A sum of squares for the XY model on the complete bipartite graph of 2 + 3 sites

Each site has a spin ½ with Pauli matrices X, Y, Z, and a string is a product of these. Enclose the lowest eigenvalue E₀ of
  (a) H = −X₁X₃ − X₁X₄ − X₁X₅ − X₂X₃ − X₂X₄ − X₂X₅ − 2Y₁Y₃ − 2Y₁Y₄ − 2Y₁Y₅ − 2Y₂Y₃ − 2Y₂Y₄ − 2Y₂Y₅
  (b) H = X₁X₃ + 2X₁X₄ + 3X₁X₅ + 3X₂X₃ + 2X₂X₄ + X₂X₅ + Y₁Y₃ + 2Y₁Y₄ + 4Y₁Y₅ + 4Y₂Y₃ + 2Y₂Y₄ + Y₂Y₅

Bounds are rounded outwards (lower ones down, upper ones up). Unless stated otherwise, percentages come from the rounded numbers as printed.

(a) Giving each term its own lowest eigenvalue, E₀ ≥ −18. The aim is to write the energy as a constant plus squares A†A, whose means cannot be negative. H is unchanged by the site permutations (3 4 5), (1 2) and (3 4). Average the ground state over the group that these generate, and write ≃ between operators that then have equal means. Then H ≃ −6X₁X₃ − 12Y₁Y₃. In A†A, two strings with real coefficients leave a cross term only if they commute, and a relative factor i reverses that. Take
  A₁ = 5 − X₁X₄ − X₁X₅ − 5Y₁Y₃ − 2iZ₂Y₃X₅ + 2iZ₂Y₄X₅ + Z₂Z₃
    A₁†A₁ = 61 − 10X₁X₄ − 10X₁X₅ − 50Y₁Y₃ + 10Z₂Z₃ + 2X₄X₅ + 4X₁Z₂Z₄X₅ − 2X₁Z₂Z₃X₄ − 2X₁Z₂Z₃X₅ − 8Y₃Y₄ − 4X₃X₅ ≃ 61 − 20X₁X₃ − 50Y₁Y₃ + 10Z₁Z₃ − 2X₃X₄ − 8Y₃Y₄
  A₂ = 7Y₁ − 2Y₃ − 2Y₄ − 2Y₅ + iZ₁X₃ + 3iZ₁X₅ − iX₁Z₅
    A₂†A₂ = 72 − 28Y₁Y₃ − 28Y₁Y₄ − 34Y₁Y₅ − 14X₁X₃ − 46X₁X₅ − 26Z₁Z₅ + 8Y₃Y₄ + 8Y₃Y₅ − 4Z₁Z₃ + 8Y₄Y₅ + 6X₃X₅ ≃ 72 − 90Y₁Y₃ − 60X₁X₃ − 30Z₁Z₃ + 24Y₃Y₄ + 6X₃X₄
Let W = 3A₁†A₁ + A₂†A₂, and compare it with the energy term by term:
operator | coefficient in W | in 20H
X₁X₃ | 3·(−20) − 60 = −120 | −120
Y₁Y₃ | 3·(−50) − 90 = −240 | −240
Z₁Z₃ | 3·10 − 30 = 0 | 0
X₃X₄ | 3·(−2) + 6 = 0 | 0
Y₃Y₄ | 3·(−8) + 24 = 0 | 0
1 | 3·61 + 72 = 255 | 0
So 20H ≃ W − 255. As ⟨W⟩ ≥ 0, E₀ ≥ −51/4 = −12.75.

For an upper bound, take these blocks side by side (unnormalized, with Z = 1 on ↑):
  −5i|↑↑⟩ + 6|↑↓⟩ + 6|↓↑⟩ + 5i|↓↓⟩ on sites 1 and 3, with ⟨X₁⟩ = ⟨X₃⟩ = 0, ⟨Y₁⟩ = ⟨Y₃⟩ = 60/61, ⟨X₁X₃⟩ = 11/61, ⟨Y₁Y₃⟩ = 1
  −4i|↑↑↑⟩ + 5|↑↑↓⟩ + 5|↑↓↑⟩ + 6i|↑↓↓⟩ + 6|↓↑↑⟩ + 5i|↓↑↓⟩ + 5i|↓↓↑⟩ − 4|↓↓↓⟩ on sites 2, 4 and 5, with ⟨X₂⟩ = ⟨X₄⟩ = ⟨X₅⟩ = 0, ⟨Y₂⟩ = 49/51, ⟨Y₄⟩ = ⟨Y₅⟩ = ⟨Y₂Y₄⟩ = ⟨Y₂Y₅⟩ = 50/51, ⟨X₂X₄⟩ = ⟨X₂X₅⟩ = 10/51
A term's mean is the product of its parts' means in the blocks. This gives ⟨H⟩ = −11/61 − 10/51 − 10/51 − 2 − 2·(60/61)·(50/51) − 2·(60/61)·(50/51) − 2·(49/51)·(60/61) − 2·(50/51) − 2·(50/51) ≤ −12.2414.

Hence −12.75 ≤ E₀ ≤ −12.2414, a gap of 4.2% of the trial energy's depth below the spectrum's mean (at 0). Numerically (uncertified) E₀ ≈ −12.5574, so the upper bound has 62% of the slack. Of the unrounded lower bound's slack in the ground state, in shares rounded to add up, the squares in turn hold 27%, 73%.

(b) Term by term, E₀ ≥ −26. H is unchanged by the site permutation (1 2)(3 5). Average the ground state over the group that this generates, and write ≃ between operators that then have equal means. Then H ≃ 2X₁X₃ + 4X₁X₄ + 6X₁X₅ + 2Y₁Y₃ + 4Y₁Y₄ + 8Y₁Y₅. Take
  A₁ = 8 + 6X₁X₅ + 2Y₁Y₃ + 4Y₁Y₄ − iZ₂Y₃X₄
    A₁†A₁ = 121 + 96X₁X₅ + 32Y₁Y₃ + 64Y₁Y₄ + 16Y₃Y₄ − 8Y₁Z₂Y₃Z₄
  A₂ = 8 + 2X₁X₄ + X₂X₅ + 6Y₁Y₅ − X₄X₅ − Y₄Y₅
    A₂² = 107 + 32X₁X₄ + 16X₂X₅ + 96Y₁Y₅ − 16X₄X₅ − 16Y₄Y₅ + 4X₁X₂X₄X₅ − 4X₁X₅ − 2X₂X₄ − 12Y₁Y₄ − 2Z₄Z₅ ≃ 107 + 30X₁X₄ + 16X₁X₃ + 96Y₁Y₅ − 16X₃X₄ − 16Y₃Y₄ + 4X₁X₂X₃X₄ − 4X₁X₅ − 12Y₁Y₄ − 2Z₃Z₄
  A₃ = 4X₄ + 2X₅ + 8X₂ + 6iZ₂Y₃ + iY₁Z₄
    A₃†A₃ = 121 + 16X₄X₅ + 64X₂X₄ + 8Y₁Y₄ + 32X₂X₅ + 96Y₂Y₃ + 12Y₁Z₂Y₃Z₄ ≃ 121 + 16X₃X₄ + 64X₁X₄ + 8Y₁Y₄ + 32X₁X₃ + 96Y₁Y₅ + 12Y₁Z₂Y₃Z₄
Let W = 3A₁†A₁ + 2A₂² + 2A₃†A₃:
operator | in W | in 48H
X₁X₃ | 2·16 + 2·32 = 96 | 96
X₁X₄ | 2·30 + 2·64 = 188 | 192
X₁X₅ | 3·96 + 2·(−4) = 280 | 288
Y₁Y₃ | 3·32 = 96 | 96
Y₁Y₄ | 3·64 + 2·(−12) + 2·8 = 184 | 192
Y₁Y₅ | 2·96 + 2·96 = 384 | 384
Y₃Y₄ | 3·16 + 2·(−16) = 16 | 0
Y₁Z₂Y₃Z₄ | 3·(−8) + 2·12 = 0 | 0
X₃X₄ | 2·(−16) + 2·16 = 0 | 0
X₁X₂X₃X₄ | 2·4 = 8 | 0
Z₃Z₄ | 2·(−2) = −4 | 0
1 | 3·121 + 2·107 + 2·121 = 819 | 0
So 48H ≃ W − 819 + 4X₁X₄ + 8X₁X₅ + 8Y₁Y₄ − 16Y₃Y₄ − 8X₁X₂X₃X₄ + 4Z₃Z₄. As ⟨W⟩ ≥ 0 and no string's mean exceeds 1 in size, E₀ ≥ (−819 − 4 − 8 − 8 − 16 − 8 − 4)/48 = −289/16 = −18.0625.

For an upper bound, start from the uniform mixture with X₂X₃ = Y₂Y₃ = X₁X₅ = Y₁Y₅ = −1. With c = cos θ and s = sin θ, U = exp(iθG/2) has U†PU = cP + i·sPG if P anticommutes with G. Apply U in turn for
  G = Z₁Y₄X₅, c₁ = 4/5, s₁ = −3/5
  G = Z₂X₃Y₄, c₂ = 21/29, s₂ = −20/29
  G = Z₂Y₃X₄, c₃ = 12/13, s₃ = 5/13
  G = Z₁X₄Y₅, c₄ = 12/13, s₄ = 5/13
Only products of the fixed strings have nonzero means in the starting state, so ⟨X₁X₃⟩ = −c₂s₃s₄ = −525/4901, ⟨X₁X₄⟩ = −s₄ = −5/13, ⟨X₁X₅⟩ = −c₁ = −4/5, ⟨X₂X₃⟩ = −c₂ = −21/29, ⟨X₂X₄⟩ = −s₃ = −5/13, ⟨X₂X₅⟩ = −c₁s₃s₄ = −20/169, ⟨Y₁Y₃⟩ = −s₁s₂c₄ = −144/377, ⟨Y₁Y₄⟩ = s₁c₃ = −36/65, ⟨Y₁Y₅⟩ = −c₄ = −12/13, ⟨Y₂Y₃⟩ = −c₃ = −12/13, ⟨Y₂Y₄⟩ = s₂c₄ = −240/377, ⟨Y₂Y₅⟩ = −s₁s₂c₃ = −144/377. This gives ⟨H⟩ = −525/4901 + 2·(−5/13) + 3·(−4/5) + 3·(−21/29) + 2·(−5/13) − 20/169 − 144/377 + 2·(−36/65) + 4·(−12/13) + 4·(−12/13) + 2·(−240/377) − 144/377 ≤ −16.8657.

Hence −18.0625 ≤ E₀ ≤ −16.8657, a gap of 7.1% of the trial energy's depth below the spectrum's mean (at 0). Numerically E₀ ≈ −17.2811, so the lower bound has 65% of the slack. The squares hold 15%, 13%, 12%, and the leftover terms 60%.